Casimir inequalities for the spin-(3/2, ½, 3/2) Heisenberg trimerized chain

Each cell n ∈ ℤ has spins aₙ, bₙ and cₙ of lengths 3/2, ½ and 3/2 (ħ = 1), and

H = Σₙ [aₙ·bₙ + bₙ·cₙ − cₙ·aₙ₊₁].

Bound the ground-state energy per cell, e, in exact rationals by adding angular momenta.

Bounds and percentage ranges are rounded outwards (lower ends down, upper ends up), but a fraction's decimal after ≈ is rounded to the nearest. The gap and percentages come from the printed bounds.

Averaged over n, let x = ⟨aₙ·bₙ + bₙ·cₙ⟩/2 and y = ⟨cₙ·aₙ₊₁⟩, so that e = 2x − y. A block here is two groups of spins, with one coupling inside each and one between them. The pairs in a group of total length A add up to [A(A + 1) − Σs(s + 1)]/2, and groups of lengths A ≥ B have a scalar product in [−B(A + 1), AB]. A block's lowest level, averaged over its images under the lattice's symmetries, is a linear inequality on the means, and a linear program combines these.

Single bonds give x ≥ −5/4 and y ≤ 9/4, so e ≥ −5/2 − 9/4 = −19/4 = −4.75.

Blocks of three spins:
- b₁·(a₁ + c₁) ≥ −½×(3 + 1), so x ≥ −1 (the last optimum had −5/4).
Then e = 2x − y ≥ −2 − 9/4 = −17/4 = −4.25. An optimal point is x = −1, y = 9/4. Such blocks of four, five or six gain nothing in x and y alone.

All two-group blocks of up to six among seven consecutive spins (ordered a₁, b₁, c₁, a₂, …), with 12 unknowns, stay at −17/4.

From above, take products of blocks in which two groups at full length are coupled to their least total spin. The projection theorem gives the moments, and a bond between blocks has their product. Periods of 1, 2 and 3 cells were searched.
- Single spins, repeated every cell: point a₁, c₁ up and b₁ down. Then x = −3/4 and y = 9/4, so e ≤ −15/4 = −3.75.
- Pairs: nothing lower was found.
- Up to five spins, repeated every cell: couple a₁ + c₁ (spin 3) with b₁ to total spin 5/2, pointing up, so that, for example, ⟨a₁·b₁⟩ = −1, ⟨aᶻ₁⟩ = 10/7 and ⟨bᶻ₁⟩ = −5/14. Then x = −1 and y = 100/49, so e ≤ −198/49 ≈ −4.0408.

Numerically, locally translation-invariant density matrices on 7 spins certify e ≥ −4.1339 (1 s for the best cluster tried), and a matrix-product state of bond dimension 16 certifies e ≤ −4.1327 (0.8 s). The gap between the rational bounds −17/4 and −198/49 is 0.209, about 5.1% of |e| ≈ 4.1327. By the numerical bounds, the rational lower bound's own error is 55 to 57% of that gap.

The matrix-product state has x = −0.974 and y = 2.185 (uncertified). Its excess over −17/4 is the sum of each inequality's slack times its multiplier:

inequality | slack | multiplier | product
x ≥ −1 | 0.026 | 2 | 0.052
y ≤ 9/4 | 0.065 | 1 | 0.065

These products, from the rounded means, add up to 0.117.